Bounds on Li₂H₂⁶⁺ (75° rhombus, R = 1.25 bohr) carried over from other molecules

Two electrons move in the continuum around fixed nuclei: H(1), Li(1), H(2) and Li(2) go round a rhombus of side R, whose angle at H(1) is 75°, where R = 1.25. In atomic units Ĥ = h₁ + h₂ + 1/r₁₂, with h = −∇²/2 − 1/r_H(1) − 3/r_Li(1) − 1/r_H(2) − 3/r_Li(2). Energies omit the nuclear repulsion, 4·3/1.25 + 9/1.522 + 1/1.983 ≈ 16.018. The point group is D2h, with H(1) at (0.99, 0, 0), Li(1) at (0, 0.76, 0), H(2) at (−0.99, 0, 0) and Li(2) at (0, −0.76, 0). How well do certified results for other charges and sizes bound the energy E of its lowest singlet and triplet, with no new integral?

Bounds are rounded outwards (lower ones down, upper ones up), with L/κ and its weighted sum rounded down and the cost of missing charge up. Percentages come from the printed numbers.

Let another molecule have the certified lower bound L, and fit on some of these centres when enlarged κ times. Scaling gives κT − ΣZ/r + 1/r₁₂ ≥ L/κ with its charges Z, where T is the kinetic energy. Averaging over equivalent placings shares those charges out. From a library of solved molecules of comparable charge and size, a linear program picks some, with weights w that use no more repulsion than Ĥ has (Σw ≤ 1), and leave a share t = 1 − Σwκ ≥ 0 of T. If charges totalling z are missing once w is rounded down, they and tT are bounded like a hydrogenic atom, which costs z²/t for singlets and 5z²/(8t) for triplets. Then E is at least Σ wL/κ less that cost. Each row names a molecule, its charges and the centres that it is put on, and κ is the first two centres' distance here over that in the molecule (rounded up if irrational). The linear program is run with molecules of up to two, three and then four centres, and a run is left out if it closes under a tenth of the remaining gap to the direct upper bound below.

singlets of diatomics | L | κ | Z at H(1) | Z at Li(1) | L/κ | w
Li₂⁴⁺ (3, 3) on Li(1), Li(2) | −11.539 | 1.521904/2 ≈ 0.76096 | 0 | 3 | −15.164 | 0.583
B₂⁸⁺ (5, 5) on Li(1), Li(2) | −32.327 | 1.521904/1.25 ≈ 1.21753 | 0 | 5 | −26.552 | 0.25
C₂¹⁰⁺ (6, 6) on H(1), H(2) | −44.857 | 1.983383/1.25 ≈ 1.58671 | 6 | 0 | −28.271 | 0.118
C₂¹⁰⁺ (6, 6) on H(1), H(2) | −43.354 | 1.983383/1.5 ≈ 1.32226 | 6 | 0 | −32.788 | 0.048
weighted sum |  | 0.99872244 | 0.996 | 2.999 | −20.3885 | 0.999

With z = 2·0.004 + 2·0.001 and t = 0.00127756, E ≥ −20.3885 − 0.0783 = −20.4668.

singlets of up to four centres | L | κ | Z at H(1) | Z at Li(1) | L/κ | w
Li₂⁴⁺ (3, 3) on Li(1), Li(2) | −11.539 | 1.521904/2 ≈ 0.76096 | 0 | 3 | −15.164 | 0.189
B₂⁸⁺ (5, 5) on Li(1), Li(2) | −32.327 | 1.521904/1.25 ≈ 1.21753 | 0 | 5 | −26.552 | 0.27
He₂H₂⁴⁺ (1, 2, 1, 2) on H(1), Li(1), H(2), Li(2) | −8.718 | 1.25/1.5 = 5/6 | 1 | 2 | −10.462 | 0.08
He₄⁶⁺ (2, 2, 2, 2) on H(1), Li(1), H(2), Li(2) | −13.685 | 1.25/1.25 = 1 | 2 | 2 | −13.685 | 0.459
weighted sum |  | 149733181/150000000 | 0.998 | 2.995 | −17.1535 | 0.998

With z = 2·0.002 + 2·0.005 and t = 266819/150000000, E ≥ −17.1535 − 0.1102 = −17.2637. From above, the library's best singlet trial function for this shape, that of He₂H₂⁴⁺ (1, 2, 1, 2) on H(1), Li(1), H(2), Li(2), with κ = 5/6, has T ≤ 3.302, 1/r₁₂ ≤ 0.771 and Σ1/r ≥ 1.507 at H(1)/H(2) and 2.443 at Li(1)/Li(2), so E ≤ 3.302/(5/6)² + (0.771 − 2·1.507 − 6·2.443)/(5/6) ≤ −15.526.

triplets of diatomics | L | κ | Z at H(1) | Z at Li(1) | L/κ | w
Li₂⁴⁺ (3, 3) on Li(1), Li(2) | −11.508 | 1.521904/2 ≈ 0.76096 | 0 | 3 | −15.124 | 0.583
B₂⁸⁺ (5, 5) on Li(1), Li(2) | −32.235 | 1.521904/1.25 ≈ 1.21753 | 0 | 5 | −26.476 | 0.25
C₂¹⁰⁺ (6, 6) on H(1), H(2) | −44.837 | 1.983383/1.25 ≈ 1.58671 | 6 | 0 | −28.258 | 0.118
C₂¹⁰⁺ (6, 6) on H(1), H(2) | −43.352 | 1.983383/1.5 ≈ 1.32226 | 6 | 0 | −32.787 | 0.048
weighted sum |  | 0.99872244 | 0.996 | 2.999 | −20.3446 | 0.999

With z = 2·0.004 + 2·0.001 and t = 0.00127756, E ≥ −20.3446 − 0.0490 = −20.3936.

triplets of up to four centres | L | κ | Z at H(1) | Z at Li(1) | L/κ | w
Li₂⁴⁺ (3, 3) on Li(1), Li(2) | −11.508 | 1.521904/2 ≈ 0.76096 | 0 | 3 | −15.124 | 0.143
Be₂⁶⁺ (4, 4) on Li(1), Li(2) | −20.686 | 1.521904/1.5 ≈ 1.01461 | 0 | 4 | −20.389 | 0.212
B₂⁸⁺ (5, 5) on Li(1), Li(2) | −32.235 | 1.521904/1.25 ≈ 1.21753 | 0 | 5 | −26.476 | 0.143
He₄⁶⁺ (2, 2, 2, 2) on H(1), Li(1), H(2), Li(2) | −12.601 | 1.25/1.25 = 1 | 2 | 2 | −12.601 | 0.5
weighted sum |  | 0.99802139 | 1 | 2.992 | −16.5718 | 0.998

With z = 2·0.008 and t = 0.00197861, E ≥ −16.5718 − 0.0809 = −16.6527. From above, the library's best triplet trial function for this shape, that of He₂H₂⁴⁺ (1, 2, 1, 2) on H(1), Li(1), H(2), Li(2), with κ = 5/6, has T ≤ 4.449, 1/r₁₂ ≤ 0.576 and Σ1/r ≥ 1.395 at H(1)/H(2) and 2.630 at Li(1)/Li(2), so E ≤ 4.449/(5/6)² + (0.576 − 2·1.395 − 6·2.630)/(5/6) ≤ −15.186.

Solving this system directly shows the losses. In brackets is each bound's distance from the direct upper bound, relative to the ionization energy (the ion's ground energy, from a separate trial function, less this level's upper bound: −8.479 + 15.884 = 7.405 for ¹Ag, −8.479 + 15.521 = 7.042 for ³B₂u):

spin | direct enclosure | direct, without electron repulsion | carried lower bounds | carried upper bound
singlet | [−15.884340, −15.884314] | −16.960 (15%) | −20.4668 (62%), −17.2637 (19%) | −15.526 (4.8%)
triplet | [−15.5219756, −15.5219564] | −16.232 (10%) | −20.3936 (69%), −16.6527 (16%) | −15.186 (4.8%)